Lowest energy at 3 flux quanta per cell in a hexagonal lattice with plane group p6

A spinless charge in the infinite plane has H = (−i∇ − A)² + V, with

V = 0.2 C₁ − 0.1 C₂ + 0.05 C₃
C₁ = cos x + cos y + cos(x − y)
C₂ = cos(2x − y) + cos(x − 2y) + cos(x + y)
C₃ = cos(3x − y) + cos(2x − 3y) + cos(x + 2y)

The coordinates are the phases bᵢ·r of the cell's reciprocal basis, so ∇² = ∂x² + ∂x∂y + ∂y², with energies in units of ħ²b₁²/2m. Reciprocal vectors G = (h, j) have integer entries, and |G|² = h² + hj + j². Lengths are in units of 1/b₁. The field B = curl A is uniform, and B times the cell's area is 2π × 3. Bound the bottom E₀ of the spectrum.

Bounds are rounded outwards (lower ones down, upper ones up) unless marked ≈, and the factors exp(−X/2) and √(1 − exp(−X)) below are rounded up. Percentages come from the printed numbers.

The cell's area is 4π²/√0.75, so B ≈ 0.4134967, and without V the Landau levels are (2n + 1)B. Term by term V ≥ −(0.2×3 + 0.1×3 + 0.05×3) = −1.05, and subdividing the cell proves V ≥ v = −0.676. Hence E₀ ≥ B + v ≥ −0.263. By the diamagnetic inequality, E₀ is also at least its value with no field, which plane waves put above −0.063. To mix the two, let K = (−i∇ − A)² ≥ B and write H = 0.7K + (0.3K + V). The bracket is at least the bottom of −0.3∇² + V, which plane waves put above −0.170. So E₀ ≥ 0.7B − 0.170 ≥ 0.119, better than either.

Let P project on the lowest Landau level. It turns a wave exp(iG·r) into exp(−X/2) times a unitary, with X = |G|²/2B. These are the waves of V and V²:

wave | G² | sum of coefficients' sizes ≤ | X | exp(−X/2) ≤
C₁ | 1 | 3 | 1.209 | 0.547
C₂ | 3 | 3 | 3.628 | 0.164
C₃ | 7 | 3 | 8.464 | 0.015
C₄ = cos 2x + cos 2y + cos(2x − 2y) | 4 | 3 | 4.837 | 0.090
C₅ = cos(3x − 2y) + cos(2x + y) + cos(x − 3y) | 7 | 3 | 8.46 | 0.015
C₆ = cos 3x + cos 3y + cos(3x − 3y) | 9 | 3 | 10.9 | 0.005
C₇ = cos(4x − 2y) + cos(2x − 4y) + cos(2x + 2y) | 12 | 3 | 14.5 | 0.001
C₈ = cos(4x − y) + cos(3x − 4y) + cos(x + 3y) | 13 | 3 | 15.7 | 0.001
C₉ = cos(4x − 3y) + cos(3x + y) + cos(x − 4y) | 13 | 3 | 15.7 | 0.001
C₁₀ = cos 4x + cos 4y + cos(4x − 4y) | 16 | 3 | 19.3 | 0.001
C₁₁ = cos(5x − 2y) + cos(3x − 5y) + cos(2x + 3y) | 19 | 3 | 23.0 | 0.001
C₁₂ = cos(5x − 4y) + cos(4x + y) + cos(x − 5y) | 21 | 3 | 25.4 | 0.001
C₁₃ = cos(6x − 2y) + cos(4x − 6y) + cos(2x + 4y) | 28 | 3 | 33.9 | 0.001

So ‖PVP‖ ≤ 0.6×0.547 + 0.3×0.164 + 0.15×0.015 = 0.37965. Each wave leaks out of the level with amplitude √(1 − exp(−X)), so the squared coupling to higher levels is at most (0.6×0.838 + 0.3×0.987 + 0.15×1)² ≤ 0.901. It's also at most ‖PV²P‖, and
V² = 0.07875 − 0.005 C₁ + 0.06 C₂ − 0.0175 C₃ − 0.015 C₄ − 0.015 C₅ + 0.02 C₆ + 0.015 C₇ + 0.01 C₈ − 0.005 C₉ − 0.005 C₁₀ − 0.005 C₁₁ + 0.0025 C₁₂ + 0.00125 C₁₃
makes that at most 0.07875 + 0.015×0.547 + 0.18×0.164 + 0.0525×0.015 + 0.045×0.09 + 0.045×0.015 + 0.06×0.005 + 0.045×0.001 + 0.03×0.001 + 0.015×0.001 + 0.015×0.001 + 0.015×0.001 + 0.0075×0.001 + 0.00375×0.001 ≤ 0.123. The two blocks of H are at least B − 0.37965 ≥ 0.0338 and 3B + v ≥ 0.5644. The 2×2 matrix with that diagonal and squared coupling 0.123 gives E₀ ≥ −0.141, which is no improvement. From above, the level's Gaussian state damps each wave by exp(−X). Centred at (2/3, 4/3)π, where C₁ ≈ −1.500, C₂ ≈ 3.000 and C₃ ≈ −1.500, it gives E₀ ≤ 0.316.

The unitaries for (1, 0) and (0, 1) commute up to exp(±2πi × 1/3), so they reduce to 3×3 clock and shift matrices, times phases exp(iθ₁) and exp(iθ₂). Now let P keep N levels. At each θ, Ritz's method gives an upper bound. Any E < (2N + 1)B + v is a lower one if no eigenvalue falls below it on subtracting [PV²P − (PVP)²]/[(2N + 1)B + v − E] (Schur). The best state's energy is stationary in θ, so a grid of half-spacing δ misses it by at most ½Σ|V(G)|(|h| + |j|)²δ² ≈ 2.95δ², an allowance that the lower bounds include.

N | (2N + 1)B + v | E₀ ≥ | E₀ ≤ | width/(B − E₀) | allowance for θ | time
1 | 0.56 | 0.094 | 0.225 | 62% | 0.0011 | 0.7 s
2 | 1.39 | 0.173 | 0.225 | 25% | 0.0011 | 0.6 s
4 | 3.05 | 0.2000 | 0.2057 | 2.7% | 0.00012 | 1.2 s
8 | 6.35 | 0.20221 | 0.20313 | 0.44% | 1.4×10⁻⁵ | 2.3 s
20 | 16.28 | 0.202435 | 0.202451 | 0.0076% | 1.4×10⁻⁵ | 5.6 s

So 0.202435 ≤ E₀ ≤ 0.202451, and the lattice lowers the energy by between 0.211045 and 0.211062. The lowest level's upper bound alone finds 89% of the proved 0.211045. At other fields:

flux quanta | B | E₀ | B − E₀
0 | 0 | [−0.063, −0.062] | [0.062, 0.063]
2 | 0.2757 | [0.097, 0.098] | [0.177, 0.179]
3 | 0.4134967 | [0.202435, 0.202451] | [0.211045, 0.211062]
6 | 0.82699 | [0.546, 0.547] | [0.279, 0.281]